Blume–Capel model on the stacked kagome lattice, with J₁, J₁′, J₂ and D

The infinite stacked kagome lattice consists of the integer points (x, y, z) with x and y not both even, with metric R² = x² + xy + y² + z². Each site has a spin S = 0 or ±1, and H = Σ J SᵢSⱼ + Σ D Sᵢ², counting each pair once, with couplings labelled by symmetry class.

class | R² | example | pairs per site
1 | 1 | (1,0,0) to (0,1,0), Δz = 0 | 2
1′ | 1 | (1,0,0) to (1,0,1), Δz = ±1 | 1
2 | 2 | (0,1,0) to (1,0,1) | 4

Bound the ground-state energy per site, E₀, for (J₁, J₁′, J₂, D) = (3, 3, −1, 6), (6, 3, 4, −3) and (5, −1, −1, −1).

With spatial averages Q = ⟨S²⟩ and C = ⟨SᵢSⱼ⟩, the energy per site is E = 2J₁C₁ + J₁′C₁′ + 4J₂C₂ + DQ. An inequality that holds in every state of a small cluster can be averaged over all the cluster's symmetry images. That makes it a linear constraint on these moments in any configuration, periodic or not. Below, a, b, c, … are the values on a cluster's sites, in order, and brackets give the classes of their pairs. Each step adds a constraint that the last optimum violates, and minimizes E again. The steps were picked from a wider search, with the final certificate known.

For (3, 3, −1, 6), E = 6Q + 6C₁ + 3C₁′ − 4C₂. Term by term, E ≥ −13 at the moments (Q, C₁, C₁′, C₂) = (0, −1, −1, 1).
On the pair a (0,1,0), b (1,0,1) [in class 2], the integer N = b−a has ⟨N⟩ = 0 and ⟨N²⟩ = 2Q − 2C₂, so N(N−1) ≥ 0 gives L₁ = Q − C₂ ≥ 0. It was −1 at the last optimum; now linear programming gives E ≥ −9 at (0, −1, −1, 0).
On (1,0,0), (1,0,1) [in class 1′], a² + b² + 2ab ≥ 0 in all 3² states, so L₂ = Q + C₁′ ≥ 0. It was −1; now E ≥ −7 at (1, −1, −1, 1).
On the triangle a (1,0,0), b (0,1,0), c (1,1,1) [ab in class 1; ac, bc in 2], (a+b−2c)(a+b−2c−1) ≥ 0 gives L₃ = 3Q + C₁ − 4C₂ ≥ 0. It was −2; now E ≥ −5 at (0, −1, 0, −1/4).
On (1,0,0), (0,1,0) [in class 1], a² + b² + 2ab ≥ 0 in all 3² states, so L₄ = Q + C₁ ≥ 0. It was −1, but (1, −1, −1, 1/2) still reaches −5.
On (1,0,0), (0,1,0), (1,1,0) [all pairs in class 1], ab + ac + bc ≥ −1 in all 3³ states, so L₅ = 1 + 3C₁ ≥ 0. It was −2; now E ≥ −5/3 at (1/3, −1/3, −1/3, 1/6).
On the sites of L₃, a² + b² + 2c² + 2ab − 3ac − 3bc ≥ 0 in all 3³ states, so L₆ = 2Q + C₁ − 3C₂ ≥ 0. It was −1/6; now E ≥ −13/9 at (1/3, −1/3, −1/3, 1/9).
On the sites of L₅, a² + b² + c² + 2ab + 2ac + 2bc ≥ 0 in all 3³ states, so L₇ = Q + 2C₁ ≥ 0. It was −1/3; now E ≥ −4/3 at (2/3, −1/3, −2/3, 1/3).
The certificate is E + 4/3 = 3L₂ + (4/3)L₅ + (4/3)L₆ + (1/3)L₇, in which no term is negative. From above, a search of periodic cells suggests S = −1 at (1,0,0), (1,1,1); S = +1 at (1,1,0), (1,0,1); otherwise S = 0, with periods (2,0,0), (0,2,0), (0,0,2) (6-site cell). Per cell SᵢSⱼ sums to −4 over 12, −4 over 6 and 8 over 24 pairs, which matches the optimum, so E₀ = −4/3.
Relative to the ordering energy (a uniformly random configuration’s energy minus this one’s), 4 + 4/3 = 16/3, the gap went 219%, 144%, 106%, 69%, 69%, 6.3%, 2.1%, 0, and dropping one constraint reopens it to 31% (L₂), 13% (L₅), 6.3% (L₆) or 2.1% (L₇). For general couplings the multipliers are J₁′ on L₂, (2J₁ + 2J₁′ − 4J₂ − 2D)/3 on L₅, −4J₂/3 on L₆ and (8J₂ + 3D − 3J₁′)/3 on L₇. Varying D alone, the proof holds for 17/3 ≤ D ≤ 8. Above 8 the structure is beaten by S = 0 everywhere, with moments (0, 0, 0, 0).

For (6, 3, 4, −3), E = −3Q + 12C₁ + 3C₁′ + 16C₂. With L₁ to L₇, E ≥ −26 at (1, −1/3, −1, −1).
On the sites of L₃, ab + ac + bc ≥ −1 in all 3³ states, so L₈ = 1 + C₁ + 2C₂ ≥ 0. It was −4/3; now E ≥ −46/3 at (1, −1/3, −1, −1/3).
On (1,0,0), (0,1,0), (1,0,1) [ab in 1; ac in 1′; bc in 2], ab + ac + bc ≥ −1 in all 3³ states, so L₉ = 1 + C₁ + C₁′ + C₂ ≥ 0. It was −2/3; now E ≥ −40/3 at (1, −1/3, −1/3, −1/3).
On a (1,0,0), b (0,1,0), c (1,1,0), d (1,0,1), e (0,1,1), add these lines, whose means follow the arrows:
  ab + ac + bc + de → 4C₁
  ad + be → 2C₁′
  ae + bd + cd + ce → 4C₂
Over 3⁵ states the least sum is −2, so L₁₀ = 1 + 2C₁ + C₁′ + 2C₂ ≥ 0. It was −2/3; now E ≥ −34/3 at (1, −1/3, 1/3, −1/3).
The certificate is E + 34/3 = (1/3)L₅ + 5L₈ + 3L₁₀ + 3(1 − Q). Take S = −1 at (1,0,0), (0,1,0), (0,1,1); otherwise S = +1, with periods (2,0,0), (0,2,0), (0,0,2) (6-site cell). Per cell SᵢSⱼ sums to −4 over 12, 2 over 6 and −8 over 24 pairs, which matches the optimum, so E₀ = −34/3.
Relative to the ordering energy, −2 + 34/3 = 28/3, the gap went 157%, 43%, 21%, 0, and dropping one constraint reopens it to 1.8% (L₅), 50% (L₈) or 21% (L₁₀). As C₁′ = 1/3 − (1/3)L₅ − L₈ + L₁₀, any configuration within ε of E₀ has 1/3 − ε ≤ C₁′ ≤ 1/3 + (1/3)ε.

For (5, −1, −1, −1), E = −Q + 10C₁ − C₁′ − 4C₂. With L₁ to L₁₀, E ≥ −68/9 at (1, −1/3, 1, 5/9).
On the sites of L₉, (a+b−2c)(a+b−2c−1) ≥ 0 gives L₁₁ = 3Q + C₁ − 2C₁′ − 2C₂ ≥ 0. It was −4/9; now E ≥ −22/3 at (1, −1/3, 7/9, 5/9).
On the sites of L₃, ab − ac − bc ≥ −1 in all 3³ states, so L₁₂ = 1 + C₁ − 2C₂ ≥ 0. It was −4/9; now E ≥ −20/3 at (1, −1/3, 1, 1/3).
On the sites of L₉, ab − ac − bc ≥ −1 in all 3³ states, so L₁₃ = 1 + C₁ − C₁′ − C₂ ≥ 0. It was −2/3; now E ≥ −6 at (1, −1/3, 1/3, 1/3).
On a (1,0,0), b (0,1,0), c (1,1,0), d (1,0,1), e (0,1,1) [ab, ac, bc, de in 1; ad, be in 1′; ae, bd, cd, ce in 2], N = a+b+2c−2d−2e has ⟨N⟩ = 0 and ⟨N²⟩ = 14Q + 18C₁ − 8C₁′ − 24C₂, so N(N−1) ≥ 0 gives L₁₄ = 7Q + 9C₁ − 4C₁′ − 12C₂ ≥ 0. It was −4/3; now E ≥ −17/3 at (1, −1/3, 0, 1/3).
On a (1,0,0), b (0,1,0), c (1,1,0), d (1,0,1), e (0,1,1), f (1,1,1) [ab, ac, bc, de, df, ef in 1; ad, be, cf in 1′; ae, af, bd, bf, cd, ce in 2], N = d+e+f−a−b−c has ⟨N⟩ = 0 and ⟨N²⟩ = 6Q + 12C₁ − 6C₁′ − 12C₂, so N(N−1) ≥ 0 gives L₁₅ = Q + 2C₁ − C₁′ − 2C₂ ≥ 0. It was −1/3; now E ≥ −16/3 at (1, −1/3, −1/3, 1/3).
The certificate is E + 16/3 = (7/3)L₅ + L₁₂ + L₁₅ + 2(1 − Q). Take S = +1 at (0,1,0), (1,1,1); otherwise S = −1, with periods (2,0,0), (0,2,0), (0,0,2) (6-site cell). Per cell SᵢSⱼ sums to −4 over 12, −2 over 6 and 8 over 24 pairs, which matches the optimum, so E₀ = −16/3.
Relative to the ordering energy, −2/3 + 16/3 = 14/3, the gap went 48%, 43%, 29%, 14%, 7.1%, 0, and dropping one constraint reopens it to 25% (L₅), 9.5% (L₁₂) or 7.1% (L₁₅). The simpler choice of S = −1 where x ≡ 0 mod 2; otherwise S = +1 (3-site cell) has moments (1, −1/3, 1, −1/3), so the certificate's nonzero term is L₁₂ = 4/3, and it lies 4/3 above the lower bound.

The searches whose results were kept took 0.5 s.